Hydrogen in a spherical cavity with a harmonic potential: Temple and Lehmann bounds

In atomic units, H = −½∇² − 1/r + 0.00125r² acts in the 3D continuum region r < 8, with ψ = 0 at r = 8. Enclose E, the lowest level with ℓ = 1. Levels are counted within that sector.

Bounds, including intermediate ones, are rounded outwards (lower ones down, upper ones up). Gaps and percentages come from the printed numbers.

If E < ρ ≤ E₂, the second level, then (H − E)(H − ρ) ≥ 0. That gives Temple's E ≥ ⟨H⟩ − variance/(ρ − ⟨H⟩) whenever ⟨H⟩ < ρ. The term 0.00125r² is at least 0. Removing the wall at r = 8 lowers every level, to the Coulomb level n = 1 + 2 = 3, so E₂ ≥ −1²/(2·3²) ≥ −0.05556. A share 0.52 of the kinetic energy holds −1/r above its level n = 2, −0.125/0.52. The other 0.48 sees the empty cavity, whose second level exceeds 0.4662, so E₂ ≥ 0.48·0.4662 − 0.125/0.52 ≥ −0.01661. The tangent 1/r ≤ 1/r² + 1/4 turns the empty cavity's Bessel order 3/2 into 1/2. That function's second positive zero exceeds 6.283, so E₂ ≥ 6.283²/128 − 1/4 ≥ 0.05840. Rounding down, take ρ = 0.05.

Put r = 8x and write the radial function as r f(x). On 0 < x < 1,
  Hf = [−25x f″ − 100f′ − (400 − 256x³)f]/(3200x).
The measure is x⁴ dx, and f needs f(1) = 0. The first three basis functions are
  f₁ = 1 − x,  Hf₁ = −(3/32)/x + 1/8 + (2/25)x² − (2/25)x³
  f₂ = x − x²,  Hf₂ = −(1/32)/x − 3/64 + (1/8)x + (2/25)x³ − (2/25)x⁴
  f₃ = x² − x³,  Hf₃ = −5/64 + (1/64)x + (1/8)x² + (2/25)x⁴ − (2/25)x⁵
i, j | ⟨fᵢ, fⱼ⟩ | ⟨fᵢ, Hfⱼ⟩ | ⟨Hfᵢ, Hfⱼ⟩
1, 1 | 1/105 | −41/201600 | 65971/316800000
1, 2 | 1/168 | 37/504000 | 542951/2534400000
2, 2 | 1/252 | 2617/11088000 | 1442263/5765760000
1, 3 | 1/252 | 2/12375 | ≈2.20768359e-4
2, 3 | 1/360 | 12251/44352000 | ≈2.77863760e-4
3, 3 | 1/495 | 17531/57657600 | ≈3.22935285e-4

Alone, f₁ has ⟨H⟩ = −41/1920 ≈ −0.0214 and variance 0.02141. Subtracting 0.02141/0.0714 ≈ 0.300 gives E ≥ −0.322.
The 2×2 secular equation ε² − 0.239970ε − 0.0226031 ≈ 0 has roots −0.072367 and 0.31234 (rounded up), so E ≤ −0.072367. Lehmann's vector, which maximizes the Temple bound, is near
  f = 3f₁ − 2f₂ = 3 − 5x + 2x²,
  Hf = −(7/32)/x + 15/32 − (1/4)x + (6/25)x² − (2/5)x³ + (4/25)x⁴,
with ⟨H⟩ = −3919/66880 ≈ −0.0586 and variance 0.006645. Subtracting 0.006645/0.1086 ≈ 0.0612 gives E ≥ −0.1198.
The 3×3 secular equation ε³ − 1.01001ε² + 0.0810003ε + 0.0143686 ≈ 0 has roots −0.083429, 0.19081 and 0.90264 (rounded up), so E ≤ −0.083429. Lehmann's vector is near
  f = 8f₁ − 13f₂ + 6f₃ = 8 − 21x + 19x² − 6x³,
  Hf = −(11/32)/x + 73/64 − (49/32)x + (139/100)x² − (42/25)x³ + (38/25)x⁴ − (12/25)x⁵,
with ⟨H⟩ ≈ −0.0806 and variance 0.001745. Subtracting 0.001745/0.1306 ≈ 0.0134 gives E ≥ −0.0940.

More polynomials close the gap, which is given relative to Δ = E₂ − E ≈ 0.271:
functions | Ritz upper | Temple with Ritz's vector | Lehmann lower | gap/Δ | seconds
1 | −0.02 | −0.33 | −0.33 | 1.1 | 0.001
2 | −0.072 | −0.160 | −0.114 | 0.15 | 0.003
3 | −0.0834 | −0.1014 | −0.0931 | 0.036 | 0.003
4 | −0.0845 | −0.0862 | −0.0856 | 0.0041 | 0.004
6 | −0.0845876 | −0.0845908 | −0.0845894 | 6.6e-6 | 0.007
8 | −0.0845877236 | −0.0845877278 | −0.0845877256 | 7.4e-9 | 0.01

The lower bound that each floor gives, with three functions (the last is min Hψ/ψ for a polynomial with one node):
floor | ρ | Lehmann
free atom | −0.05556 | −0.13390
shared kinetic energy | −0.01661 | −0.10374
inverse-square tangent | 0.0584 | −0.09240
local energy | 0.185 | −0.08580
At ρ = 0.05, raising the lower bound from −0.0931 to −0.0845877256 closes 88% of the 3-function gap.

The sector's lowest level of H + gr² is concave in g, with slope ⟨r²⟩. Local-energy bounds put it above −0.0830548 at g = 0.0001, above −0.0861287 at g = −0.0001 and below −0.0845877 at g = 0. The two chords give 15.329 ≤ ⟨r²⟩ ≤ 15.410.